Density-matrix conditions for a seven-site cluster with nine bonds in the Hubbard model

The seven sites have one orbital each, and the nine bonds are 1–2–3–4–5–6, 1–5, 2–6, 4–6 and 4–7. The Hamiltonian is H = −t Σ hᵢⱼ + U Σ nᵢ↑nᵢ↓, where hᵢⱼ = Σσ (c†ᵢσ cⱼσ + h.c.) hops along a bond. Here t = 1 and U = 2, so energies are in units of t.

We bound E₀, the lowest energy of this finite lattice model with eight electrons and any spin, by minimizing ⟨H⟩ under conditions that every two-electron density matrix obeys. The dual solutions are verified in interval arithmetic.

Bounds are rounded outwards (lower ones down, upper ones up). Gaps, gains and their percentages come from the printed numbers.

The one-electron levels are −2.822, −1, −0.658, 0, 0.392, 1.819 and 2.268, so eight free electrons close a shell below a gap of 0.392. The best determinant found, which breaks spin symmetry with |n↑ − n↓| up to 0.71, gives E₀ ≤ −4.486 and a Lanczos vector of spin 0 over 1225 determinants gives E₀ ≤ −4.846, a correlation energy of 0.360.

Averaged over spin rotations, the one- and two-electron density matrices have 665 distinct entries, which fix ⟨H⟩ and are tied by ⟨Σnᵢ⟩ = 8 and ⟨c†c(Σnᵢ − 8)⟩ = 0. Condition D asks for ⟨A†A⟩ ≥ 0 for every combination A of products cc, which gives blocks of 28 singlet and 21 triplet pairs. Alone, it lets all 28 electron pairs take the ground state of two electrons with the one-body terms divided by 7. That energy is at least −0.6983 for a singlet and −0.5460 for a triplet, so E₀ ≥ 28×(−0.6983) = −19.5524. This puts 7.22 electrons in one orbital.

Q does the same for c†c†, and G for c†c less a constant, with 49 charge and 49 spin operators. T1 and T2 ask for ⟨A†A + AA†⟩ ≥ 0 with A made of ccc or of c†cc, in which three-electron terms cancel; T2 has 343 spin-½ and 147 spin-3/2 operators.

conditions | largest block | seconds | E₀ ≥ | gap/correlation energy
DQ | 28 | 0.3 | −5.486 | 178%
DG | 49 | 0.6 | −5.127 | 78%
DQG | 49 | 0.7 | −4.989 | 40%
DQG + T1 | 112 | 1.3 | −4.908 | 17%
DQG + T2 terms within a bond | 61 | 0.7 | −4.989 | 40%
DQG + T2 terms on any two sites | 133 | 1.1 | −4.970 | 34%
DQG + T1 + T2 | 343 | 14 | −4.870 | 6.7%

The optima found violate the missing conditions by these lowest eigenvalues, for A with a unit vector of coefficients over distinct products of spin orbitals.

optimum | Q (singlet, triplet) | G (charge, spin) | T1 (spin ½, 3/2) | T2 (spin ½, 3/2)
D | −2.8, −2.8 | −3.9, −22 | −2.9, −2.9 | −22, −22
DQ | imposed | −0.15, −0.16 | −0.077, −0.038 | −0.22, −0.18
DG | −0.11, −0.021 | imposed | −0.11, −0.032 | −0.14, −0.033
DQG | imposed | imposed | −0.018, −0.0098 | −0.026, −0.019
DQG + T1 | imposed | imposed | imposed | −0.0060, −0.0086

A most violated T2 operator at the DQG optimum has 1%, 60% and 39% of its weight on one, two and three sites. Of the 0.119 that T1 and T2 gain together, T1 alone brings 68% and T2 within bonds 0%. Taking one block out of DQG lowers its unrounded bound by 0.156 for G's spin block, 0.097 for Q's singlets, 0.036 for G's charge block, 0.026 for D's singlets and 0.005 for Q's triplets, and by under 0.001 for D's triplets. Some of the uncertified optimal moments compare with the trial state's as follows.

moment | DQ | DQG | all five | trial state
⟨n₁⟩ | 1.261 | 1.275 | 1.301 | 1.314
⟨n₂⟩ | 1.140 | 1.153 | 1.132 | 1.126
⟨n₃⟩ | 1.125 | 1.133 | 1.113 | 1.106
⟨n₄⟩ | 1.079 | 1.081 | 1.086 | 1.086
⟨n₅⟩ | 1.094 | 1.091 | 1.076 | 1.071
⟨n₁↑n₁↓⟩ | 0.282 | 0.336 | 0.373 | 0.388
⟨n₂↑n₂↓⟩ | 0.204 | 0.261 | 0.260 | 0.260
⟨n₃↑n₃↓⟩ | 0.186 | 0.231 | 0.232 | 0.231
⟨n₄↑n₄↓⟩ | 0.169 | 0.225 | 0.247 | 0.252
⟨n₅↑n₅↓⟩ | 0.176 | 0.220 | 0.228 | 0.230
⟨h₁₂⟩ | 1.040 | 1.050 | 1.083 | 1.097
⟨h₁₅⟩ | 1.070 | 1.070 | 1.086 | 1.093
⟨h₂₃⟩ | 1.287 | 1.237 | 1.297 | 1.319
⟨h₂₆⟩ | 0.461 | 0.548 | 0.482 | 0.453
⟨h₃₄⟩ | 0.801 | 0.860 | 0.845 | 0.838
⟨S₁·S₂⟩ | −0.284 | −0.163 | −0.161 | −0.160
⟨S₁·S₅⟩ | −0.283 | −0.166 | −0.161 | −0.158
⟨S₂·S₃⟩ | −0.410 | −0.243 | −0.259 | −0.265
⟨S₂·S₆⟩ | −0.040 | −0.040 | −0.029 | −0.022
natural occupation 3 | 1.933 | 1.911 | 1.922 | 1.928
natural occupation 4 | 1.764 | 1.637 | 1.725 | 1.765
natural occupation 5 | 0.287 | 0.431 | 0.320 | 0.267
natural occupation 6 | 0.067 | 0.057 | 0.053 | 0.049

As the electron number N varies, the first three rungs give these lower bounds.

N | best determinant | trial spin | E₀ ≤ | DQ | DG | DQG | last gap/correlation energy
4 | −6.461 | 0 | −6.613 | −6.901 | −6.686 | −6.680 | 44%
5 | −6.651 | 1/2 | −6.952 | −7.366 | −7.060 | −7.041 | 30%
6 | −6.282 | 0 | −6.745 | −7.376 | −6.893 | −6.860 | 25%
7 | −5.694 | 1/2 | −6.099 | −6.827 | −6.301 | −6.261 | 40%
8 | −4.486 | 0 | −4.846 | −5.486 | −5.127 | −4.989 | 40%
9 | −2.864 | 1/2 | −3.133 | −3.627 | −3.470 | −3.247 | 42%
10 | −0.919 | 0 | −1.148 | −1.386 | −1.350 | −1.164 | 7.0%